Exactly solvable pieces for the spin-3/2 Heisenberg model on a modulated body-centred cubic lattice, J = (1, 1/4, 1/2)

Spins 3/2 sit on an infinite body-centred cubic lattice with a periodic pattern of couplings. Its 3D cell has four sites (A1, A2, B1, B2), and A2(1,0,0) is A2 shifted by (1,0,0) cells. Each cell's 16 bonds form three symmetry classes:
class 1, J₁ = 1: A1–A2, A1–A2(1,0,0), A1–A2(1,1,0), A1–A2(1,1,1) (making a connected net)
class 2, J₂ = 1/4: A1–B1, A1–B1(0,0,1), A1–B1(0,1,1), A1–B1(1,1,1), A2–B2, A2–B2(−1,0,0), A2–B2(0,1,0), A2–B2(0,1,1) (making separate nets)
class 3, J₃ = 1/2: B1–B2, B1–B2(0,1,0), B1–B2(0,0,−1), B1–B2(1,1,0) (making a connected net)
H = Σ J Sᵢ·Sⱼ counts each bond once, with ħ = 1. Bound the ground-state energy per site, e.

Decimal bounds are rounded outwards (lower ones down, upper ones up). Gaps and percentages come from the printed numbers.

Let cₖ be the mean of ⟨S·S⟩ over class k. The classes have 1, 2 and 1 bonds per site, so e = c₁ + (1/2)c₂ + (1/2)c₃. An operator inequality on a small piece, averaged over its symmetry copies, constrains c₁, c₂ and c₃ in any state. Minimizing e under such constraints gives a lower bound. A piece's sites are numbered as listed, and a sum of spins shares its letter with its quantum number.

Single bonds allow −15/4 ≤ c₁, c₂, c₃ ≤ 9/4, so e ≥ −15/2, with the optimum c = (−15/4, −15/4, −15/4).

Stars.
(a) On the four-arm star {A1, A2, A2(1,0,0), A2(1,1,0), A2(1,1,1)}, K = S₂+S₃+S₄+S₅ and T = S₁+K give S₁·K = (1/2)T(T+1) − (1/2)K(K+1) − 15/8, with minimum −21/2 at (K, T) = (6, 9/2) (next −9 at (5, 7/2), then −15/2 at (4, 5/2)). Its four bonds of class 1 give 4c₁ ≥ −21/2, which the last optimum's −15 violates.
(b) The four-arm star {B1, B2, B2(0,1,0), B2(0,0,−1), B2(1,1,0)} has the levels of (a). Its four bonds of class 3 give 4c₃ ≥ −21/2, which the last optimum's −15 violates.
(c) On the eight-arm star {A1, A2, B1, A2(1,0,0), B1(0,0,1), A2(1,1,0), B1(0,1,1), A2(1,1,1), B1(1,1,1)}, K = S₂+…+S₉ and T = S₁+K give S₁·K = (1/2)T(T+1) − (1/2)K(K+1) − 15/8, with minimum −39/2 at (K, T) = (12, 21/2) (next −18 at (11, 19/2), then −33/2 at (10, 17/2)). Its bonds 1–2, 1–4, 1–6, 1–8 (class 1) and 1–3, 1–5, 1–7, 1–9 (class 2) give 4c₁ + 4c₂ ≥ −39/2, which the last optimum's −30 violates.
By (a), (b) and (c), e = (1/8)(4c₁) + (1/8)(4c₃) + (1/8)(4c₁ + 4c₂) ≥ −21/16 − 21/16 − 39/16 = −81/16, now at c = (−21/8, −9/4, −21/8).

Complete multipartite pieces.
(d) On the complete bipartite graph of 2 + 4 sites {A1, B2, A2, B1, A2(1,0,0), B1(0,0,1)}, K = S₁+S₂, L = S₃+S₄+S₅+S₆ and T = K+L give K·L = (1/2)T(T+1) − (1/2)L(L+1) − (1/2)K(K+1), with minimum −21 at (K, L, T) = (3, 6, 3) (next −18 at (3, 5, 2)). Its bonds 1–3, 1–5 (class 1), 1–4, 1–6, 2–3, 2–5 (class 2) and 2–4, 2–6 (class 3) give 2c₁ + 4c₂ + 2c₃ ≥ −21, which the last optimum's −39/2 satisfies.
They gain nothing, as c = (−21/8, −9/4, −21/8) still satisfies all 5 inequalities kept for these pieces. The others aren't listed here.

Trial states give upper bounds.
Put A2 and B1 down and A1 and B2 up in every cell. Then 4 of 4, 8 of 8 and 4 of 4 bonds are antiparallel, so c = (−9/4, −9/4, −9/4) and e ≤ −9/2 = −4.5.
On each antiparallel bond of class 1 or 3, with i up and j down, now apply exp(−2iθ SˣᵢSʸⱼ), and write s = sin θ, u = cos θ. These gates commute, and a partner of spin S shortens a site's mean spin by u^(2S). Summing 2S over a site's partners gives m = 12. With g = uᵐ⁻¹, a gated bond's ⟨S·S⟩ is multiplied by gᵢgⱼ + s(gᵢ + gⱼ), and any other's by u^(2S) for each partner that its ends don't share:
  c₁ = −(9/4)u²² − (9/2)su¹¹
  c₂ = −(9/4)u²⁴
  c₃ = −(9/4)u²² − (9/2)su¹¹
At s = 0.06, c ≈ (−2.4272, −2.1547, −2.4272) and e ≤ −4.7181.

Each row keeps the pieces above it, except in the last column. Gaps run from the exact fractions above to the −4.7181 of the gated state, relative to its magnitude.
pieces added | inequalities kept for these pieces (the strongest for each left side) | e ≥ | gap | e ≥ from these and single bonds
single bonds | 6 | −7.5000 | 59% | −7.5000
stars | 13 | −5.0625 | 7.3% | −5.0625
complete multipartite pieces | 5 | −5.0625 | 7.3% | −6.3750
The last column also rests on:
  for complete multipartite pieces, e = (3/4)c₁ + (1/4)c₃ + (1/8)(2c₁ + 4c₂ + 2c₃) ≥ −45/16 − 15/16 − 21/8 = −51/8
Of the inequalities kept in all rows together, 14 aren't printed above, as no bound in the table needs them.

So −5.0625 ≤ e ≤ −4.7181. The gated state leaves slack 0.7912 in (a), 0.7912 in (b) and 1.1724 in (c). Multiplied by 1/8, 1/8 and 1/8, that is 28.7%, 28.7% and 42.6% of the gap of 0.3444. With e ≤ −4.7181, the inequalities above force −2.625 ≤ c₁ ≤ −1.936; −2.939 ≤ c₂ ≤ −1.561; −2.625 ≤ c₃ ≤ −1.936.

Varying J₂ alone also uses:
  4c₂ ≥ −21/2, from equal weights on the four-arm star {A1, B1, B1(0,0,1), B1(0,1,1), B1(1,1,1)}
  4c₂ + 4c₃ ≥ −39/2, from equal weights on the eight-arm star {B1, A1, B2, A1(0,0,−1), B2(0,1,0), B2(0,0,−1), A1(0,−1,−1), B2(1,1,0), A1(−1,−1,−1)}
The bound is then a broken line:
J₂ | optimal c | e ≥
0 to 3/4 | (−21/8, −9/4, −21/8) | −63/16 − (9/2)J₂
3/4 to 2 | (−9/4, −21/8, −9/4) | −27/8 − (21/4)J₂